CN¹²⁺ at a bond length of 0.6: bounding the mean of (2z² − x² − y²)/2 from both sides by a moment bootstrap

An electron moves around two fixed nuclei on the z axis: A, of charge 7, at z = −0.3, and B, of charge 6, at z = 0.3. Its distances are a from A and b from B. E is the ground-state energy. In atomic units, without the constant Coulomb energy between A and B,
  H = −∇²/2 + V, with V = −7/a − 6/b.
Take it as known from a trial state that E ≤ −35.1946. The trial state's other means are not bounds, however. The task is to bound the mean of (2z² − x² − y²)/2 in the exact state, without a basis set.

Use the prolate spheroidal coordinates λ = 5(a + b)/3 and μ = 5(a − b)/3, and let p = λ² − μ², so that λ ≥ 1, −1 ≤ μ ≤ 1 and V = 10μ/(3p) − 130λ/(3p). The lowest state is unique and has no nodes, so it is a function of λ and μ. With Δ = ∇²,
  |∇λ|² = 100(λ² − 1)/(9p), |∇μ|² = 100(1 − μ²)/(9p), ∇λ·∇μ = 0, Δλ = 200λ/(9p), Δμ = −200μ/(9p).
The quantity to bound is the mean of O = 9/200 − 9λ²/200 − 9μ²/200 + 27λ²μ²/200. In the trial state, which comes from a large variational calculation, this mean is about 0.069 (computed).

Let ψ be the lowest state, ⟨X⟩ the mean of X with weight |ψ|², and g = ∇ ln ψ. For any function f, ⟨f(H − E)⟩ = 0, which after integrating by parts reads
  ⟨f|g|²/2 + f(V − E) − Δf/4⟩ = 0.
For any vector field Y, integrating by parts gives
  ⟨Y·g + div Y/2⟩ = 0,
where div(h∇v) = ∇h·∇v + hΔv. Here Y and ∇f must stay bounded near the charges, have no jumps, and grow at most like a power, so that no boundary term is left. The bootstrap keeps a few of these identities, forgets that they come from a wave function, and allows any probability distribution of the configuration and of g that satisfies them. The bound is the most extreme mean of any allowed distribution. An identity that this distribution already satisfies can't improve it alone. One that it violates may not either, if other distributions tie with it. To prove a bound, add the identities with multipliers, so that f and Y become sums. Completing the square in g gives
  ⟨f(V − E) − Δf/4 + div Y/2 − |Y|²/(2f)⟩ ≤ 0, provided that f ≥ 0.
As f ≥ 0, this stays true with E raised to −35.1946. Call the function in these brackets U. Then if O + U ≥ C everywhere, ⟨O⟩ ≥ C, and if O − U ≤ C everywhere, ⟨O⟩ ≤ C. “Proved” means that this was verified rigorously for all configurations by Bernstein subdivision. Proved bounds are rounded outwards. Limits are for ε → 0⁺, and a vanishing probability can still add to a mean that is large there. The distributions are rounded, so they meet even the kept identities only to within about 3% of their terms.

Each round scans a list of 26 simple identities for single additions, taking each f with its matching Y. It also looks for groups, by adding all the identities up to some degree and, if they gain, dropping the least useful in turn. It sets aside additions that gain too little, are numerically doubtful, or would bring more than 6 new identities or 14 in all. Of the rest it keeps the one with the largest estimate of ln(old gap/new gap)/(n + 1), even if another has a better bound. Here n is the number of identities added, and the gap is to the trial state's mean of O. Any other additions shown are picked afterwards, and only if their bounds are worse and don't nearly tie. The tests on the distributions also come afterwards, and play no part in the choice.

First the lower bound. Start with (1) and (2):
  (1) f = 1: ⟨|g|²⟩/2 + 10⟨μ/p⟩/3 − 130⟨λ/p⟩/3 − E = 0.
  (2) Y = ∇λ: ⟨∇λ·g⟩ + 100⟨λ/p⟩/9 = 0.
No bound is found with these alone, so the search first adds (3) and (4):
  (3) f = λ²: ⟨λ²|g|²⟩/2 + 50⟨1/p⟩/9 − 50⟨λ²/p⟩/3 − 130⟨λ³/p⟩/3 + 10⟨λ²μ/p⟩/3 − E⟨λ²⟩ = 0.
  (4) Y = λ²∇λ: ⟨λ²∇λ·g⟩ + 200⟨λ³/p⟩/9 − 100⟨λ/p⟩/9 = 0.
With f = 0.002λ² − 0.0016 and Y = (0.003 + 0.002λ²)∇λ, ⟨O⟩ ≥ −0.065 is proved.

Round 1. Some of the candidate identities:
  (5) Y = μ∇λ: ⟨μ∇λ·g⟩ + 100⟨λμ/p⟩/9 = 0.
  (6) Y = ∇μ: ⟨∇μ·g⟩ − 100⟨μ/p⟩/9 = 0.
  (7) f = λ: ⟨λ|g|²⟩/2 − 50⟨λ/p⟩/9 − 130⟨λ²/p⟩/3 + 10⟨λμ/p⟩/3 − E⟨λ⟩ = 0.
  (8) Y = λ∇λ: ⟨λ∇λ·g⟩ + 50⟨λ²/p⟩/3 − 50⟨1/p⟩/9 = 0.
  (9) Y = μ∇μ: ⟨μ∇μ·g⟩ + 50⟨1/p⟩/9 − 50⟨μ²/p⟩/3 = 0.
  (10) Y = λ∇μ: ⟨λ∇μ·g⟩ − 100⟨λμ/p⟩/9 = 0.
Adding identities to those kept so far would give (computed):
  (5): ⟨O⟩ ≥ −0.059
  (6): ⟨O⟩ ≥ −0.055
  (7) and (8): ⟨O⟩ ≥ −0.036
  (9): ⟨O⟩ ≥ −0.004
  (10): ⟨O⟩ ≥ −0.055
Keep (9). With f = 0.0012 + 0.0047λ² and Y = (0.008 + 0.01λ²)∇λ − 0.013μ∇μ, ⟨O⟩ ≥ −0.007 is proved.
The allowed distribution with the smallest ⟨O⟩ is about this one (computed), which no wave function has:
  probability 0.576 at λ = 1.46, μ = −0.1 (0.41 from A), with g = −2.61∇λ − 0.12∇μ
  probability 0.35 at λ = 1.067, μ = −0.76 (0.092 from A), with g = −2.96∇λ − 1.51∇μ
  probability 0.074 at λ = 1.16, μ = −1 (on the axis, 0.048 from A), with g = −2.85∇λ − 1.73∇μ
  probability 0.099ε² at λ = 1/ε + 1, μ = 0 (far away, in the midplane), with g = −2.13∇λ

Round 2. Some of the candidate identities, tested on this distribution with E = −35.1946:
  (11) Y = λμ²∇λ: ⟨λμ²∇λ·g⟩ + 50⟨λ²μ²/p⟩/3 − 50⟨μ²/p⟩/9 = 0.
    Here the left side is −4.6 + 11.7 − 3.2 ≈ 3.9.
  (7) as above.
    Here the left side is 28.9 − 7.3 − 68.3 − 2.6 + 45.8 ≈ −3.5.
  (8) as above.
    Here the left side is −18.8 + 26.3 − 6.2 ≈ 1.3.
  (6) as above.
    Here the left side is −4.78 + 7.95 ≈ 3.17.
  (5) as above.
    Here the left side is 5.39 − 8.82 ≈ −3.43.
Adding identities to those kept so far would give (computed):
  (11): ⟨O⟩ ≥ 0.012
  (7) and (8): ⟨O⟩ ≥ −0.003
  (6): ⟨O⟩ ≥ 0.002
  (8): no gain (meaning under about 1% of what is left to gain)
  (5): ⟨O⟩ ≥ 0.002
Keep (11). With f = 0.0087 + 0.0024λ² and Y = (0.0207 + 0.004λ² + 0.008λμ²)∇λ − 0.02μ∇μ, ⟨O⟩ ≥ 0.01 is proved.
The allowed distribution with the smallest ⟨O⟩ is about this one (computed), which no wave function has:
  probability 0.41 at λ = 1.036, μ = −0.63 (0.12 from A), with g = −2.51∇λ − 1.12∇μ
  probability 0.39 at λ = 1.7, μ = 0 (in the midplane), with g = −2.06∇λ
  probability 0.2 at λ = 1.32, μ = −1 (on the axis, 0.096 from A), with g = −2.97∇λ − 1.55∇μ

Round 3. Some of the candidate identities, tested on this distribution with E = −35.1946:
  (6) as above.
    Here the left side is −4.55 + 7.24 ≈ 2.69.
  (12) f = μ: ⟨μ|g|²⟩/2 + 50⟨μ/p⟩/9 − 130⟨λμ/p⟩/3 + 10⟨μ²/p⟩/3 − E⟨μ⟩ = 0.
    Here the left side is −12.4 − 3.6 + 32.6 + 1.7 − 16.1 ≈ 2.2.
  (5) as above.
    Here the left side is 7.38 − 8.35 ≈ −0.97.
  (13) Y = μ²∇λ: ⟨μ²∇λ·g⟩ + 100⟨λμ²/p⟩/9 = 0.
    Here the left side is −7.09 + 6.72 ≈ −0.37.
  (10) as above.
    Here the left side is −4.71 + 8.35 ≈ 3.64.
Adding identities to those kept so far would give (computed):
  (13): ⟨O⟩ ≥ 0.013
  (5), (6) and (12): ⟨O⟩ ≥ 0.030
  (10): ⟨O⟩ ≥ 0.021
Keep (5), (6) and (12). Leaving one of them out would give, for example (computed):
  (6) and (12) alone: ⟨O⟩ ≥ 0.021
  (5) and (12) alone: ⟨O⟩ ≥ 0.013
  (5) and (6) alone: ⟨O⟩ ≥ 0.022
With f = 0.015 − 0.0046μ + 0.00201λ² and Y = (0.033 − 0.01μ + 0.003λ² + 0.01λμ²)∇λ + (0.01 − 0.028μ)∇μ, ⟨O⟩ ≥ 0.028 is proved.
The allowed distribution with the smallest ⟨O⟩ is about this one (computed), which no wave function has:
  probability 0.471 at λ = 1.12, μ = −0.62 (0.15 from A), with g = −2.32∇λ − 1.34∇μ
  probability 0.21 at λ = 1.55, μ = 0 (in the midplane), with g = −2.03∇λ − 0.5∇μ
  probability 0.19 at λ = 1.34, μ = −1 (on the axis, 0.10 from A), with g = −2.66∇λ − 1.64∇μ
  probability 0.1 at λ = 1.151, μ = 0.75 (0.12 from B), with g = −2.53∇λ + 0.774∇μ
  probability 0.026 at λ = 1.4, μ = 1 (on the axis, 0.12 from B), with g = −2.99∇λ + 1.26∇μ
  probability 0.003 at λ = 11, μ = 0 (in the midplane), with g = −1.53∇λ − 0.039∇μ

Round 4. Some of the candidate identities, tested on this distribution with E = −35.1946:
  (7) as above.
    Here the left side is 27.1 − 7.0 − 67.1 − 1.8 + 45.5 ≈ −3.3.
  (8) as above.
    Here the left side is −18.9 + 25.8 − 5.7 ≈ 1.2.
  (13) as above.
    Here the left side is −8.52 + 7.51 ≈ −1.01.
  (14) Y = μ²∇μ: ⟨μ²∇μ·g⟩ + 100⟨μ/p⟩/9 − 200⟨μ³/p⟩/9 = 0.
    Here the left side is −1.63 − 4.99 + 6.34 ≈ −0.28.
  (15) Y = λμ∇λ: ⟨λμ∇λ·g⟩ + 50⟨λ²μ/p⟩/3 − 50⟨μ/p⟩/9 = 0.
    Here the left side is 7.7 − 11.1 + 2.5 ≈ −0.9.
Adding identities to those kept so far would give (computed):
  (7) and (8): ⟨O⟩ ≥ 0.036
  (8): ⟨O⟩ ≥ 0.031
  (13) and (14): ⟨O⟩ ≥ 0.038
  (15): ⟨O⟩ ≥ 0.031
  (13): ⟨O⟩ ≥ 0.033
  (14): ⟨O⟩ ≥ 0.030
Keep (13) and (14). With f = 0.02918 + 0.004μ + 0.00156λ² and Y = (0.0663 + 0.01μ + 0.0016λ² − 0.01μ² + 0.018λμ²)∇λ + (0.021 − 0.049μ − 0.02μ²)∇μ, ⟨O⟩ ≥ 0.037 is proved.

Now the upper bound. Start with (1) and (2).
No bound is found with these alone, so the search first adds (16) and (17):
  (16) f = λ³: ⟨λ³|g|²⟩/2 + 50⟨λ/p⟩/3 − 100⟨λ³/p⟩/3 − 130⟨λ⁴/p⟩/3 + 10⟨λ³μ/p⟩/3 − E⟨λ³⟩ = 0.
  (17) Y = λ³∇λ: ⟨λ³∇λ·g⟩ + 250⟨λ⁴/p⟩/9 − 50⟨λ²/p⟩/3 = 0.
With f = 0.0015λ³ − 0.0012 and Y = (0.002 + 0.002λ³)∇λ, ⟨O⟩ ≤ 0.33 is proved.

Round 1. Some of the candidate identities:
  (18) f = μ²: ⟨μ²|g|²⟩/2 − 50⟨1/p⟩/9 + 50⟨μ²/p⟩/3 − 130⟨λμ²/p⟩/3 + 10⟨μ³/p⟩/3 − E⟨μ²⟩ = 0.
  (19) Y = λ²μ∇μ: ⟨λ²μ∇μ·g⟩ + 50⟨λ²/p⟩/9 − 50⟨λ²μ²/p⟩/3 = 0.
Adding identities to those kept so far would give (computed):
  (5): no gain
  (13) and (18): ⟨O⟩ ≤ 0.311
  (5) and (12): no gain
  (19): ⟨O⟩ ≤ 0.150
  (9): ⟨O⟩ ≤ 0.222
Keep (19). With f = 0.0037 + 0.0013λ³ and Y = (0.01 + 0.002λ³)∇λ − 0.013λ²μ∇μ, ⟨O⟩ ≤ 0.152 is proved.
The allowed distribution with the largest ⟨O⟩ is about this one (computed), which no wave function has:
  probability 0.784 at λ = 1.22, μ = −0.82 (0.12 from A), with g = −2.25∇λ − 2.62∇μ
  probability 0.18 at λ = 2.27, μ = −1 (on the axis, 0.38 from A), with g = −1.77∇λ − 3.54∇μ
  probability 0.036 at λ = 1, μ = −0.86 (between A and B, 0.042 from A), with g = −2.4∇λ − 2.24∇μ

Round 2. Some of the candidate identities, tested on this distribution with E = −35.1946:
  (12) as above.
    Here the left side is −24.7 − 5.3 + 51.1 + 2.6 − 30.1 ≈ −6.4.
  (5) as above.
    Here the left side is 13.2 − 13.1 ≈ 0.1.
  (6) as above.
    Here the left side is −10.1 + 10.6 ≈ 0.5.
  (20) f = λμ²: ⟨λμ²|g|²⟩/2 − 50⟨λ/p⟩/9 + 100⟨λμ²/p⟩/9 − 130⟨λ²μ²/p⟩/3 + 10⟨λμ³/p⟩/3 − E⟨λμ²⟩ = 0.
    Here the left side is 28.5 − 7.8 + 11.0 − 55.8 − 2.8 + 38.0 ≈ 11.1.
  (11) as above.
    Here the left side is −17.7 + 21.5 − 4.4 ≈ −0.6.
Adding identities to those kept so far would give (computed):
  (5) and (12): ⟨O⟩ ≤ 0.143
  (6): ⟨O⟩ ≤ 0.147
  (11) and (20): ⟨O⟩ ≤ 0.109
Keep (11) and (20). Leaving one of them out would give, for example (computed):
  (20) alone: ⟨O⟩ ≤ 0.113
  (11) alone: ⟨O⟩ ≤ 0.146
With f = −0.0008 + 0.0015λ³ + 0.005λμ² and Y = (0.0037 + 0.003λ³ + 0.007λμ²)∇λ − 0.01λ²μ∇μ, ⟨O⟩ ≤ 0.11 is proved.
The allowed distribution with the largest ⟨O⟩ is left out, because once rounded it would make an addition that gains look useless.

Round 3. Adding identities to those kept so far would give (computed):
  (5), (6), (8), (9) and (12): ⟨O⟩ ≤ 0.091
  (5) and (12): ⟨O⟩ ≤ 0.107
  (7) and (8): ⟨O⟩ ≤ 0.107
Keep (5), (6), (8), (9) and (12). Leaving one of them out would give, for example (computed):
  (5), (6), (9) and (12) alone: ⟨O⟩ ≤ 0.098
  (5), (6), (8) and (12) alone: ⟨O⟩ ≤ 0.101
With f = 0.00989 − 0.00562μ + 0.00138λ³ + 0.0068λμ² and Y = (0.0226 + 0.01λ − 0.012μ + 0.0028λ³ + 0.003λμ²)∇λ + (0.011 − 0.03μ − 0.004λ²μ)∇μ, ⟨O⟩ ≤ 0.092 is proved.
The allowed distribution with the largest ⟨O⟩ is about this one (computed), which no wave function has:
  probability 0.638 at λ = 1.306, μ = −0.58 (0.22 from A), with g = −2.61∇λ − 1.68∇μ
  probability 0.09 at λ = 1.98, μ = −1 (on the axis, 0.29 from A), with g = −2.07∇λ − 1.43∇μ
  probability 0.081 at λ = 1.12, μ = −1 (on the axis, 0.036 from A), with g = −2.12∇λ − 1.84∇μ
  probability 0.072 at λ = 1, μ = −0.69 (between A and B, 0.093 from A), with g = −2.45∇λ − 1.87∇μ
  probability 0.046 at λ = 1, μ = 0.81 (between A and B, 0.057 from B), with g = −2.47∇λ + 1.48∇μ
  probability 0.046 at λ = 2.4, μ = 1 (on the axis, 0.42 from B), with g = −2.03∇λ + 1.06∇μ
  probability 0.027 at λ = 1.5, μ = 0.7 (0.24 from B), with g = −2.62∇λ + 1.04∇μ

Round 4. Some of the candidate identities, tested on this distribution with E = −35.1946:
  (15) as above.
    Here the left side is 10.4 − 14.8 + 3.3 ≈ −1.1.
  (7) as above.
    Here the left side is 34.7 − 7.5 − 72.6 − 2.4 + 48.3 ≈ 0.5.
  (18) as above.
    Here the left side is 12.4 − 6.2 + 11.3 − 35.1 − 1.3 + 17.9 ≈ −1.0.
  (21) Y = λ²∇μ: ⟨λ²∇μ·g⟩ − 100⟨λ²μ/p⟩/9 = 0.
    Here the left side is −10.4 + 9.9 ≈ −0.5.
Adding identities to those kept so far would give (computed):
  (15): no gain
  (7): ⟨O⟩ ≤ 0.0910
  (18): ⟨O⟩ ≤ 0.0855
  (21): no gain
Keep (18). With f = 0.0063 − 0.0039μ − 0.007μ² + 0.000753λ³ + 0.012λμ² and Y = (0.00762 + 0.01λ − 0.008μ + 0.0013λ³ + 0.012λμ²)∇λ + (0.008 − 0.009μ − 0.0115λ²μ)∇μ, ⟨O⟩ ≤ 0.0863 is proved.

Together, 0.037 ≤ ⟨O⟩ ≤ 0.0863.